The second gap of the optical superlattice 4 cos 2x + 3 cos 4x

An atom on the infinite line has H = −d²/dx² + V with V = 4 cos 2x + 3 cos 4x, of period π, in recoil units. Bound the gap between bands 2 and 3.

Bounds are rounded outwards (lower ones down, upper ones up). Percentages, and bounds on the gap for this V, come from the printed numbers.

V is even, so by Floquet theory gap n lies between the levels aₙ and bₙ that grow out of cos nx and sin nx. Here they are a₂ and b₂, of period π. Subdividing the period proves V ≥ v = −3.67, against −7 from the amplitudes alone.

a₂ is the second level among 1, cos 2x, cos 4x, …, where
V × 1 = 4 cos 2x + 3 cos 4x
V cos 2x = 2 + 1.5 cos 2x + 2 cos 4x + 1.5 cos 6x
V cos 4x = 1.5 + 2 cos 2x + 2 cos 6x + 1.5 cos 8x
Twice the mean of f(H − E)g, for f and g up to cos 4x, is the matrix

  [−2E, 4, 3]
  [4, 5.5 − E, 2]
  [3, 2, 16 − E]

At E = 5.997 its pivots in Gaussian elimination (exact in sign) are −12.0, 0.837 and −0.00290. As two are negative, min–max gives a₂ < 5.997. On the omitted waves H − E ≥ q² + v − E, where q ≥ 6 is the wave number. So the Schur complement is at least the matrix minus Σ uuᵀ/(q² + v − E), with u each wave's column of couplings. For the lower bound take E = 5.966:

omitted | u | denominator
cos 6x | (0, 1.5, 2) | 36 − 3.67 − 5.966 = 26.364
cos 8x | (0, 0, 1.5) | 64 − 3.67 − 5.966 = 54.364

The entries that change are
(2, 2): −0.466 − 2.25/26.364 ≈ −0.5513437
(2, 3): 2 − 3/26.364 ≈ 1.8862085
(3, 3): 10.034 − 4/26.364 − 2.25/54.364 ≈ 9.8408903

The pivots become −11.9, 0.790 and 0.00341. As only one is negative, a₂ ≥ 5.966.

b₂ is the lowest level among sin 2x, sin 4x, sin 6x, …, where
V sin 2x = −1.5 sin 2x + 2 sin 4x + 1.5 sin 6x
V sin 4x = 2 sin 2x + 2 sin 6x + 1.5 sin 8x
V sin 6x = 1.5 sin 2x + 2 sin 4x + 2 sin 8x + 1.5 sin 10x
Up to sin 6x the matrix is

  [2.5 − E, 2, 1.5]
  [2, 16 − E, 2]
  [1.5, 2, 36 − E]

At E = 2.168 its pivots are 0.332, 1.78 and −0.699. As one is negative, b₂ < 2.168. For the lower bound take E = 2.165:

omitted | u | denominator
sin 8x | (0, 1.5, 2) | 64 − 3.67 − 2.165 = 58.165
sin 10x | (0, 0, 1.5) | 100 − 3.67 − 2.165 = 94.165

The entries that change are
(2, 2): 13.835 − 2.25/58.165 ≈ 13.7963
(2, 3): 2 − 3/58.165 ≈ 1.9484
(3, 3): 33.835 − 4/58.165 − 2.25/94.165 ≈ 33.7423

The pivots become 0.335, 1.86 and 0.574. As none is negative, b₂ ≥ 2.165.

So 3.798 ≤ a₂ − b₂ ≤ 3.832. With other numbers of waves in each sector:

waves | b₂ | a₂ | uncertainty/gap | time
2 | [2.161, 2.210] | [5.5, 6.7] | 33% | 2 ms
3 | [2.1657, 2.1672] | [5.966, 5.997] | 0.85% | 2 ms
4 | [2.165846, 2.165868] | [5.9687, 5.9723] | 0.095% | 2 ms
5 | [2.16584674, 2.16584718] | [5.969016, 5.969027] | 0.00030% | 2 ms

The gap therefore lies in [3.80316882, 3.80318026].

Perturbatively, a₂ − b₂ is about twice the amplitude for scattering from wave number −2 to 2. Keeping only forward steps:
−2 → 0 → 2: 2×2/4 ≈ 1.00
−2 → 2: 1.5
Twice their sum is about 5.00, which is 1.31 times the true value.

Changing one amplitude:

amplitude of cos 4x | a₂ − b₂
−3 | [−0.753, −0.752]
0 | [1.50, 1.51]
1.5 | [2.63, 2.64]
3 | [3.80, 3.81]
6 | [6.24, 6.25]
9 | [8.81, 8.82]

The change of sign proves that gap 2 closes for some amplitude between −3 and 0.